Bottom of the lowest band, from local energies, in a rhombohedral lattice with space group R3m

A particle in the infinite continuum has H = −∇² + V, where

V = −0.8 C₁ − 0.8 C₂
C₁ = cos(x + z) + cos(y − z) + cos(x − y − z)
C₂ = sin(x − 2z) − sin(y + 2z) − sin(x − y + 2z)

The coordinates are the phases bᵢ·r of the conventional cell's reciprocal basis, so ∇² = ∂x² + ∂x∂y + ∂y² + 0.25∂z², with energies in units of ħ²b₁²/2m. Reciprocal vectors G = (h, j, l) have integer entries with j + l − h divisible by 3, and |G|² = h² + hj + j² + 0.25l². Bound the least energy E₀, which is measured from V's mean.

Bounds are rounded outwards (lower ones down, upper ones up). Percentages come from the printed numbers.

Term by term V ≥ −(0.8×3 + 0.8×3) = −4.8, and subdividing the cell proves V ≥ v = −4.23. To improve on E₀ ≥ −4.23, write H = (∇ + ∇S)†·(∇ + ∇S) + ε, with S real and periodic. Here ε = V + ∇²S − |∇S|² is the local energy of exp(−S). The first term is nonnegative and annihilates exp(−S), so min ε ≤ E₀ ≤ max ε (Barta).

Build S from C₁ and C₂. Each symmetrized wave C below has −∇²C = tC, so its coefficient in ∇Cᵢ·∇Cⱼ is that in CᵢCⱼ times (tᵢ + tⱼ − t)/2.

wave | t | size at most
C₁ | 1.25 | 3
C₂ | 2 | 3
C₃ = sin(x + z) − sin(y − z) − sin(x − y − z) | 1.25 | 3
C₄ = cos(x − 2z) + cos(y + 2z) + cos(x − y + 2z) | 2 | 3
C₅ = sin 3z | 2.25 | 1
C₆ = cos(2x − y) + cos(x − 2y) + cos(x + y) | 3 | 3
C₇ = sin(2x − z) − sin(2y + z) − sin(2x − 2y + z) | 4.25 | 3
C₈ = cos(2x + 2z) + cos(2y − 2z) + cos(2x − 2y − 2z) | 5 | 3
C₉ = cos(x + 4z) + cos(y − 4z) + cos(x − y − 4z) | 5 | 3
C₁₀ = [cos(2x − y) + cos(x − 2y) + cos(x + y)] sin 3z | 5.25 | 3
C₁₁ = cos(2x − 4z) + cos(2y + 4z) + cos(2x − 2y + 4z) | 8 | 3

C₁² = 3/2 + C₄ + C₆ + (1/2) C₈, so |∇C₁|² = 15/8 + (1/4) C₄ − (1/4) C₆ − (5/8) C₈
C₁C₂ = −C₃ − (3/2) C₅ + (1/2) C₇ − C₁₀, so ∇C₁·∇C₂ = −C₃ − (3/4) C₅ − (1/4) C₇ + C₁₀
C₂² = 3/2 + C₆ − C₉ − (1/2) C₁₁, so |∇C₂|² = 3 + (1/2) C₆ + (1/2) C₉ + C₁₁

For S = s₁C₁ + s₂C₂, ε has mean −1.875 s₁² − 3 s₂², and its terms include C₁ times −0.8 − 1.25 s₁ and C₂ times −0.8 − 2 s₂.

The coefficients −0.64 and −0.4 would make ∇²S cancel V. Tuned for a term-by-term estimate, S = −0.33 C₂ gives
ε = −0.3267 − 0.8 C₁ − 0.14 C₂ − 0.05445 C₆ − 0.05445 C₉ − 0.1089 C₁₁.
The waves add up to at most 3.474 in size, so E₀ ≥ −3.81.

Tuned for the true minimum, S = −0.29 C₁ − 0.25 C₂ gives
ε = −0.3451875 − 0.4375 C₁ − 0.3 C₂ + 0.145 C₃ − 0.021025 C₄ + 0.10875 C₅ − 0.010225 C₆ + 0.03625 C₇ + 0.0525625 C₈ − 0.03125 C₉ − 0.145 C₁₀ − 0.0625 C₁₁.
At (0, 0, 0), ε ≈ −1.88, and subdivision proves −2.02 ≤ ε ≤ 2.0 everywhere.

Since min ε is concave in S, it can be maximized numerically, and then proved by subdivision. The listed waves join S in order of their terms' sizes in the last ε above. The shortfall is measured from the upper end of −1.3864 ≤ E₀ ≤ −1.3863, which Ritz's method and a Schur complement give in 743 fully symmetric functions (the ground state is positive, so it has that symmetry).

waves in S | rounded coefficients of C₁, C₂ | E₀ ≥ | relative shortfall | time
C₁ and C₂ | −0.29, −0.26 | −2.01 | 45% | 46 ms
+ C₃, C₁₀ | −0.42, −0.22 | −1.82 | 31% | 0.6 s
+ C₅, C₈, C₁₁ | −0.43, −0.32 | −1.64 | 18% | 1.6 s
+ C₄, C₆, C₇, C₉ | −0.40, −0.33 | −1.55 | 12% | 0.7 s
+ 11 more from the previous row's ε | −0.42, −0.37 | −1.483 | 7.0% | 0.97 s
+ 22 more from the previous row's ε | −0.46, −0.37 | −1.448 | 4.5% | 2.1 s

Second-order perturbation theory gives −0.8²×(3/2)/1.25 − 0.8²×(3/2)/2 ≈ −1.248, which is provably too high, by about 10% of |E₀|.

Scale V by λ, and compare the first row's bound and relative shortfall with those of the Schur complement on the 5 functions of least t, which lowers λV among the rest to a floor proved afresh for each λ. Barta's bounds use the unrounded coefficients.

λ | E₀ at most | floor of λV | rounded coefficients in S | Barta | Schur
0.25 | −0.0811 | −1.06 | −0.12, −0.093 | −0.2335 (188%) | −0.0832 (2.6%)
1 | −1.3863 | −4.23 | −0.29, −0.26 | −2.01 (45%) | −2.59 (87%)
4 | −10.77 | −16.9 | −0.63, −0.60 | −11.77 (9.3%) | −17.4 (62%)
16 | −54.9 | −67.6 | −1.3, −1.3 | −56.6 (3.1%) | −78.2 (42%)

Barta's bound is the higher only at λ = 1, 4 and 16.